Moment hierarchy for the spin-1/2 Heisenberg model on the doubly decorated CdSO₄ net, J = (1, 1, 1, 1)

Spins 1/2 sit on the infinite CdSO₄ net with two extra sites in a row on every bond. Its 3D cell has ten sites (A1, A2, B1 to B4, C1 to C4), and B2(1,0,0) is B2 shifted by (1,0,0) cells. Each cell's twelve bonds form four symmetry classes:
class 1, J₁ = 1: A1–B1, A1–B2, A2–B3, A2–B4 (making three-site paths)
class 2, J₂ = 1: B1–B2(1,0,0), B3–B4(0,1,0) (making dimers)
class 3, J₃ = 1: A1–C1, A1–C2, A2–C3, A2–C4 (making three-site paths)
class 4, J₄ = 1: C1–C4(0,0,1), C2–C3 (making dimers)
H = Σ J Sᵢ·Sⱼ counts each bond once, with ħ = 1. Bound the ground-state energy per site, e.

Bounds and proved ranges are rounded outwards (lower ends down, upper ends up), and a tiny safety margin can shift even round values. Gaps and percentages come from the printed numbers.

Let c₁, c₂, c₃, c₄ be the means of ⟨S·S⟩ over each class. Then e = 0.4 c₁ + 0.2 c₂ + 0.4 c₃ + 0.2 c₄. Squares give a first bound. Their four-spin terms cancel by S×S = iS, and an unbonded pair is given its extreme S·S.
Let S be A1's spin, and L₁ the sum over B1, B2 and L₃ the sum over C1, C2. For U = −3S − 0.5 L₁ − 0.5 L₃ + iS×(L₁ + L₃) and V = 1.5 + S·(L₁ + L₃),
  0 ≤ U†·U + V² = 9 + 10S·L₁ + 10S·L₃ + L₁² + 2L₁·L₃ + L₃².
On average S·L₁ = 2c₁, S·L₃ = 2c₃, L₁² ≤ 2, L₁·L₃ ≤ 1 and L₃² ≤ 2, so 20c₁ + 20c₃ ≥ −15.
Let S be B1's spin, and L₁ the spin of A1 and L₂ the spin of B2(1,0,0). For U = −1.8 S − 0.4 L₁ − 0.5 L₂ + iS×(0.7 L₁ + L₂) and V = 0.9 + S·(0.7 L₁ + L₂),
  0 ≤ U†·U + V² = 3.24 + 4.17 S·L₁ + 5.2 S·L₂ + 0.5275 L₁² + 1.45 L₁·L₂ + L₂².
On average S·L₁ = c₁, S·L₂ = c₂, L₁² = 0.75, L₁·L₂ ≤ 0.25 and L₂² = 0.75, so 4.17 c₁ + 5.2 c₂ ≥ −4.748125.
Let S be C1's spin, and L₃ the spin of A1 and L₄ the spin of C4(0,0,1). For U = −1.8 S − 0.4 L₃ − 0.5 L₄ + iS×(0.7 L₃ + L₄) and V = 0.9 + S·(0.7 L₃ + L₄),
  0 ≤ U†·U + V² = 3.24 + 4.17 S·L₃ + 5.2 S·L₄ + 0.5275 L₃² + 1.45 L₃·L₄ + L₄².
On average S·L₃ = c₃, S·L₄ = c₄, L₃² = 0.75, L₃·L₄ ≤ 0.25 and L₄² = 0.75, so 4.17 c₃ + 5.2 c₄ ≥ −4.748125.
Multiplying by 0.01198, 1/26 and 1/26 and adding gives e ≥ −0.54495 + R, with the remainder R = 0.00002 c₁ + 0.00002 c₃ (rounded away from zero). Since c₁ ≥ −3/4 and c₃ ≥ −3/4, R ≥ −0.00003. So e ≥ −0.5450.

Any state bounds e from above. These repeat a unit along the given cell vectors, perhaps with commuting or disjoint gates on top, so that interval arithmetic can evaluate them on the infinite lattice.
optimized unit | repeated by | e ≤
20 unentangled spins | (1,1,0) (1,−1,0) (0,0,1) | −0.3 + 10⁻⁶
20 spins with 24 commuting gates exp(−iθSᶻSᶻ), one a bond, in local axes | (1,1,0) (1,−1,0) (0,0,1) | −0.4454
one 12-site and one 8-site cluster | (1,1,0) (1,−1,0) (0,0,1) | −0.4318
one 12-site and one 8-site cluster joined by four 4-site and one 2-site gate | (1,1,0) (1,−1,0) (0,0,1) | −0.4658

The matrix ⟨P†Q⟩ over any list of operators is positive semidefinite in every state. A ground state averaged over symmetries keeps its energy, so entries can be equated under translations and 16 point operations, and many vanish or coincide by spin symmetries and time reversal. Optimizing over the remaining entries, or moments, is a semidefinite program, whose dual certificate is verified in interval arithmetic. Lists are centred on A1, B1 and C1, with 1 included, and reach is the sum of an operator's sites' distances from the centre, in bonds. For example, with A1, B1, C1 as sites 0 to 2, the matrix's real part, summed over components, includes
P \ Q | S₀ | S₁ | S₂ | iS₀×S₁ | iS₀×S₂
S₀ | 3/4 | c₁ | c₃ | −c₁ | −c₃
S₁ | c₁ | 3/4 | ⟨S₁·S₂⟩ | c₁ | 0
S₂ | c₃ | ⟨S₁·S₂⟩ | 3/4 | 0 | c₃
iS₀×S₁ | −c₁ | c₁ | 0 | 3/8 − (1/2)c₁ | (1/2)⟨S₁·S₂⟩
iS₀×S₂ | −c₃ | 0 | c₃ | (1/2)⟨S₁·S₂⟩ | 3/8 − (1/2)c₃

rung | operators added (how many at each centre) | moments | e ≥ | relative gap to −0.4658 | uncertified c₁, c₂, c₃, c₄ | seconds
1 | Sᵢ to reach 1 (5+3+3) | 9 | −0.9001 | 93% | −0.75, −0.75, −0.75, −0.75 | <0.1
2 | Sᵢ to reach 6 (49+49+49) | 238 | −0.9001 | 93% | −0.75, −0.75, −0.75, −0.75 | 0.1
3 | Sᵢ·Sⱼ on bonds to reach 9 (36+30+30) | 378 | −0.6543 | 40% | −0.50, −0.64, −0.50, −0.64 | 0.2
4 | Sᵢ×Sⱼ on bonds to reach 7 (24+18+18) | 528 | −0.5071 | 8.9% | −0.35, −0.56, −0.35, −0.56 | 0.3
5 | rank-2 SᵢSⱼ on bonds to reach 7 (24+18+18) | 528 | −0.5071 | 8.9% | −0.35, −0.56, −0.35, −0.56 | 0.3
6 | products of spins two steps apart to reach 4 (42+42+42) | 998 | −0.4986 | 7.0% | −0.34, −0.57, −0.34, −0.57 | 1
7 | three-spin products to reach 3 (40+20+20) | 1398 | −0.4901 | 5.2% | −0.33, −0.57, −0.33, −0.57 | 2
8 | Sᵢ·Sⱼ on bonds to reach 13 (84+66+66); Sᵢ×Sⱼ on bonds to reach 11 (48+48+48); rank-2 SᵢSⱼ on bonds to reach 11 (48+48+48); products of spins two steps apart to reach 8 (150+105+105); three-spin products to reach 8 (56+68+68) | 4499 | −0.4874 | 4.6% | −0.33, −0.56, −0.33, −0.56 | 41
Rank 2 is the symmetric traceless part of the tensor product, and pairs two steps apart get all three products. Three-spin products live on connected triples, as Sᵢ(Sⱼ·Sₖ) and Sᵢ·(Sⱼ×Sₖ). The levels of a two-arm star require c₁ + c₂ ≥ −1, but rungs 1, 2 and 3 have −1.50, −1.50 and −1.14. Rung 4 has −0.91.

Starting from rung 7's −0.4901, each group of operators is either dropped or extended by one shell, and the extensions' gains were used to choose rung 8:
operators | e ≥ if dropped | next reach (how many) | moments | e ≥ if extended
Sᵢ | −0.4913 | 7 (85+67+67) | 1735 | −0.4900
Sᵢ·Sⱼ on bonds | −0.4907 | 11 (48+48+48) | 1573 | −0.4899
Sᵢ×Sⱼ on bonds | −0.4931 | 9 (36+30+30) | 1623 | −0.4894
rank-2 SᵢSⱼ on bonds | −0.4901 | 9 (36+30+30) | 1623 | −0.4901
products of spins two steps apart | −0.4909 | 6 (78+69+69) | 1752 | −0.4894
three-spin products | −0.4986 | 5 (40+32+32) | 1507 | −0.4899
Dropping three-spin products costs most, 0.0085 or 35% of that rung's gap. Adding Sᵢ·Sⱼ on bonds gained 0.2458 at first, but only 0.0006 of that is lost by dropping them now.

Rung 8 raises the −0.5450 worked out above to −0.4874, with a separate certificate that isn't printed. So −0.4874 ≤ e ≤ −0.4658, which is 0.1658 to 0.1874 below the unentangled state's −0.3. Quantum Monte Carlo on 1440 sites at temperature 1/40 gives an uncertified −0.4725 ± 0.0001, 69% of the way from the lower bound to the upper. Minimizing and maximizing a mean under rung 7 and e ≤ −0.4658 bounds it too.
symmetry-averaged mean | rung 8, uncertified | best trial state | proved range
c₁ | −0.328 | −0.310 | −0.464 to −0.138
c₂ | −0.563 | −0.550 | −0.715 to −0.334
c₃ | −0.328 | −0.309 | not run
c₄ | −0.563 | −0.539 | −0.715 to −0.334
S·S on A1–C3 (2 steps) | 0.187 | not run | 0.057 to 0.240
S·S on A1–B1(−1,0,0) (2 steps) | 0.187 | not run | 0.057 to 0.240
S·S on A1–A2 (3 steps) | −0.160 | not run | −0.405 to 0.174
S·S on A1–A1(1,0,0) (3 steps) | −0.160 | not run | not run
S·S on A1–B3 (4 steps) | 0.129 | not run | not run

At other values of J₂, rung 7 and a state with commuting gates, its repeating unit and angles chosen afresh for each row, give these bounds, beside the rung's uncertified means:
J₂ | e ≥ | e ≤ | relative gap | c₁ | c₂ | c₃ | c₄ | S·S on A1–C3
0.25 | −0.4167 | −0.3859 | 8.0% | −0.42 | −0.39 | −0.27 | −0.61 | 0.18
0.5 | −0.4382 | −0.4014 | 9.2% | −0.39 | −0.46 | −0.29 | −0.60 | 0.18
0.75 | −0.4629 | −0.4214 | 9.8% | −0.36 | −0.52 | −0.31 | −0.58 | 0.19
1.25 | −0.5193 | −0.4729 | 9.8% | −0.30 | −0.60 | −0.35 | −0.55 | 0.20
1.5 | −0.5501 | −0.5029 | 9.4% | −0.27 | −0.63 | −0.36 | −0.54 | 0.20
2 | −0.6149 | −0.5681 | 8.2% | −0.23 | −0.66 | −0.39 | −0.52 | 0.20